Delsarte–Yudin and Cohn–Woo three-point bounds for 13 particles on the sphere S⁷ with the Coulomb repulsion 1/r

N = 13 classical particles lie on the unit sphere in ℝ⁸, and r is the chord between two. The energy E sums 1/r over all 78 pairs, and E₀ is its minimum.

Bounds are rounded outwards (lower ones down, upper ones up). The percentages that pairs and triples leave or close come from the printed bounds.

With t = x·y = 1 − r²/2, a pair has f(t) = 1/(2 − 2t)^(1/2). The zonal polynomials of S⁷ are P₁ = t, P₂ = (8t² − 1)/7, P₃ = (10t³ − 3t)/7, P₄ = (40t⁴ − 20t² + 1)/21, … By the addition theorem, each structure factor S_k = 1 + (2/13) Σ_pairs P_k(t) is a sum of squares. For h = Σ c_k P_k,
E = 84.5 c₀ − 6.5 h(1) + Σ_pairs (f − h) + 6.5 Σ_(k≥1) c_k S_k,
so E₀ ≥ 84.5 c₀ − 6.5 h(1) if h ≤ f and c₁, c₂, … ≥ 0.

Where should h touch f? The uniform moments are ⟨t^j⟩ = 0, 1/8, 0, … If S₁ to S_m vanished, a particle's 12 partners would have Σ t^j = 13⟨t^j⟩ − 1 = −1, 5/8, −1, … up to j = m. Rule m, the Gauss or Radau quadrature for these sums, puts w partners at each root t of a polynomial. As f's derivatives are nonnegative, its Hermite interpolant there is an h ≤ f. Each has c_k ≥ 0, and proves E₀ ≥ 6.5 Σ w f. The last column is the rule's own 1 + Σ w P_(m+1)(t), which no real configuration can make negative. All entries are calculated from the unrounded t and w.
m | polynomial | t (w) | f(t) | lower bound | S_(m+1)
1 | 12t + 1 | −1/12 (12) | 0.6794 | 52.990 | −0.62
2 | (t + 1)(88t + 3) | −1 (0.61), −0.034 (11.39) | 0.5000, 0.6954 | 53.460 | 0.55
At m = 3, 32t² + 56t + 3 has a root outside (−1, 1). Rule 2 has S₄ = 2.1, S₅ = 0.30, S₆ = 1.4, S₇ = 0.45, S₈ = 1.7, and nothing negative up to k = 14, so by duality those degrees add nothing.

For an explicit h of degree 2, round the nodes to −1, 0, 0 (doubled where h is tangent). Calculated unrounded and shown to 5 decimals, f's divided differences are
order 0: 0.5, 0.70711, 0.70711
order 1: 0.20711, 0.35355
order 2: 0.14645
h = 0.5 + 0.20711(t + 1) + 0.14645(t + 1)t
= 0.70711 + 0.35355t + 0.14645t²
= 0.72541 + 0.35355 P₁ + 0.12814 P₂.
Here f − h = (t + 1)t² f⁽³⁾(ξ)/6 ≥ 0, h(1) = 1.2071 and E₀ ≥ 53.45.

Could real particles follow rule 2? Call its shells A, B. The polynomials ℓ_a = Σ ℓ_ak P_k that are 1 on shell a and 0 on the others are −0.0353 − 1.0353 P₁, 1.0353 + 1.0353 P₁. Sums of their products would be uniform averages, so a pair in shell c, at t, would carry 13 Σ ℓ_ak ℓ_bk P_k(t)/n_k − ℓ_a(1)δ_bc − ℓ_b(1)δ_ac triangles with the other sides a and b, where n_k = 1, 8 counts harmonics. The table uses the unrounded t and ℓ.
ab on c | Gram determinant | count
AA on A | −4 | 0.416
AB on A | −1.069 | −0.804
BB on A | −0.005 | 12.192
AA on B | −1.069 | −0.043
AB on B | −0.005 | 0.655
BB on B | 0.996 | 9.733
The count is negative for AB on A and AA on B. The count is positive, although a negative determinant forbids the triangle, for AA on A, BB on A and AB on B.

For three distinct particles x, y, z let u = x·y, v = x·z, p = y·z − uv and q = (1 − u²)(1 − v²). The zonal polynomials of the azimuths about x become Q₀ = 1, Q₁ = p, Q₂ = (7p² − q)/6, Q₃ = (3p³ − pq)/2, Q₄ = (33p⁴ − 18p²q + q²)/16, Q₅ = (143p⁵ − 110p³q + 15pq²)/48, … Averaged over triples, M_k[i, j] = 11⟨u^i v^j Q_k⟩ + ⟨u^(i+j) (1 − u²)^k⟩ is positive semidefinite, by the same addition theorem, and the Gram determinant requires q ≥ p². A semidefinite program adds this up to total degree D, and interval arithmetic verifies its bound.
D | moments | nearest shells t (w) with w > 0.06, uncertified | lower bound | seconds
4 | 10 | −1 (0.6), −0.12 (2.1), −0.01 (9.3) | 53.4893 | 0.08
6 | 22 | −0.92 (0.7), −0.08 (3.9), 0.0001 (7.4) | 53.5150 | 0.3
8 | 40 | −1 (0.3), −0.96 (0.2), −0.36 (1.2), −0.01 (10.2) | 53.5422 | 0.2
10 | 66 | −1 (0.5), −0.31 (1.6), 0 (9.9) | 53.5426 | 1.5
12 | 101 | −1 (0.5), −0.31 (1.6), 0 (9.9) | no gain | 2.2
14 | 146 | −1 (0.5), −0.31 (1.6), 0 (9.9) | no gain | 3.2

The best of 1000 numerical descents has, numerically, 2 kinds of site (9 + 4). Its pairs lie at t = −1 (×2), −1/2 (×9), 0 (×67), where f = 0.5000, 0.5774, 0.7071. Its verified energy gives 53.5426 ≤ E₀ ≤ 53.5724. Random positions average 58.699, so the correlation energy (the amount that the upper bound saves) is 5.127. Pairs alone leave 2.2% of the correlation energy. Triples close 26.1% of that at D = 4, 48.9% at D = 6, 73.1% at D = 8, 73.5% at D = 10, 73.5% at D = 12 and 73.5% at D = 14, leaving 0.58%.

At D = 6 the gain over pairs (uncertified) falls to 15% without M₁ and 24% without M₂. It stays above 95% without any one of q ≥ p², M₀ and M₃. At D = 12, S₁ to S₄ are 0, 0.031, 0.65, 1.9 in the relaxed optimum (where 0 means under 10⁻⁴) and 0, 0.033, 0.74, 1.7 in the trial. On the trial, the certificate's slack comes from M₂ (76%), pairs off the contacts (18%), penalized triangles (6%) and smaller terms (under 1%). No pair's slack can exceed the gap, so interval bounds on it show that a ground state has every r in [0.34, 0.47] or [0.8, 2].